Smearing bounds for an electron gas in two bands

Point charges Z fill space on a rigid background of charge density −3/(4πr_s³), with Coulomb forces, in Hartree units. We bound the ground-state energy per particle, ε, at r_s = 0.4, 2, 10 and 30.

Species | Fixed share | Z | Principal masses | Statistics
A | 0.2 | 1 | 1, 1, 2 | Fermi, four flavours
B | 0.8 | 1 | 3 | Fermi, four flavours

Bounds are rounded outwards (lower ones down, upper ones up) unless marked ≈, and each species' trial energy is rounded up. Gaps come from the printed numbers.

Following Lieb and Narnhofer, smear each charge over a radius R, with a share Q(y) of it within yR. By Newton's theorem that lowers the repulsion, and with the self-energies Z²α/R added the electrostatic energy is positive. Here α = (1 + ∫₀¹Q²/y² dy)/2. The background costs ZβR²/(2r_s³) more, with β = ∫₀¹y² dQ. The best R = r_s∛(Zα/β) bounds the potential energy by −cZ^(5/3)/r_s, where c = (3/2)∛(α²β).

(a) The density ∝ y²(1 + 2y)(1 − y⁵) has Q = (66/83)y⁵ + (110/83)y⁶ − (33/83)y¹⁰ − (60/83)y¹¹, so Q²/y² = (4356/6889)y⁸ + (14520/6889)y⁹ + (12100/6889)y¹⁰ − (4356/6889)y¹³ − (15180/6889)y¹⁴ − (13200/6889)y¹⁵ + (1089/6889)y¹⁸ + (3960/6889)y¹⁹ + (3600/6889)y²⁰. Then 2α = 1 + 484/6889 + 1452/6889 + 1100/6889 − 2178/48223 − 1012/6889 − 825/6889 + 1089/130891 + 198/6889 + 1200/48223 = 1091079/916237, and β = 330/581 + 165/166 − 55/166 − 660/1079 = 4675/7553. So ∛(α/β) = 0.9872 and c ≤ 0.9048.

(b) The density ∝ (1 + 4y)(1 − y)²/y² has Q = (3/2)y + (3/2)y² − (7/2)y³ + (3/2)y⁴, so Q²/y² = 9/4 + (9/2)y − (33/4)y² − 6y³ + (67/4)y⁴ − (21/2)y⁵ + (9/4)y⁶. Then 2α = 1 + 9/4 + 9/4 − 11/4 − 3/2 + 67/20 − 7/4 + 9/28 = 111/35, and β = 1/2 + 3/4 − 21/10 + 1 = 3/20. So ∛(α/β) = 2.195 and c ≤ 1.0838.

(c) The density ∝ y(1 + 5y)(1 − y)² has Q = (35/9)y⁴ + (28/3)y⁵ − (70/3)y⁶ + (100/9)y⁷, so Q²/y² = (1225/81)y⁶ + (1960/27)y⁷ − (2548/27)y⁸ − (28280/81)y⁹ + (20300/27)y¹⁰ − (14000/27)y¹¹ + (10000/81)y¹². Then 2α = 1 + 175/81 + 245/27 − 2548/243 − 2828/81 + 20300/297 − 3500/81 + 10000/1053 = 51163/34749, and β = 70/27 + 20/3 − 35/2 + 700/81 = 65/162. So ∛(α/β) = 1.224 and c ≤ 0.9021.

The uniform ball has α = β = 3/5 and c = 9/10, the best of these. Ideal Fermi seas, with the masses' geometric mean, bound the kinetic energy by (0.2 × 0.18894 + 0.8 × 0.19995)/r_s² ≈ 0.19775/r_s². From above, fermions take the best of a Fermi sea, a polarized one and a polarized determinant of Gaussians on a bcc lattice. The species are either mixed but independent, or apart in neutral domains, and the table has each one's energy per particle.

r_s | 0.4 | 2 | 10 | 30
ε ≥, (a) | −1.027 | −0.4030 | −0.08851 | −0.02995
ε ≥, (b) | −1.474 | −0.4925 | −0.10641 | −0.03591
ε ≥, (c) | −1.020 | −0.4017 | −0.08824 | −0.02986
ε ≥, uniform balls | −1.015 | −0.4006 | −0.08803 | −0.02979
A mixed | 0.655 (sea) | −0.0579 (sea) | −0.03307 (crystal) | −0.01373 (crystal)
B mixed | 0.406 (sea) | −0.1419 (polarized) | −0.05870 (crystal) | −0.02300 (crystal)
ε ≤, mixed | 0.456 | −0.1251 | −0.05357 | −0.02114
A apart | 2.554 (sea) | −0.0418 (sea) | −0.04658 (crystal) | −0.02151 (crystal)
B apart | 0.542 (sea) | −0.1424 (polarized) | −0.06223 (crystal) | −0.02459 (crystal)
ε ≤, apart | 0.945 | −0.1222 | −0.05910 | −0.02397
best gap/(0.9/r_s) | 65% | 61% | 32% | 19%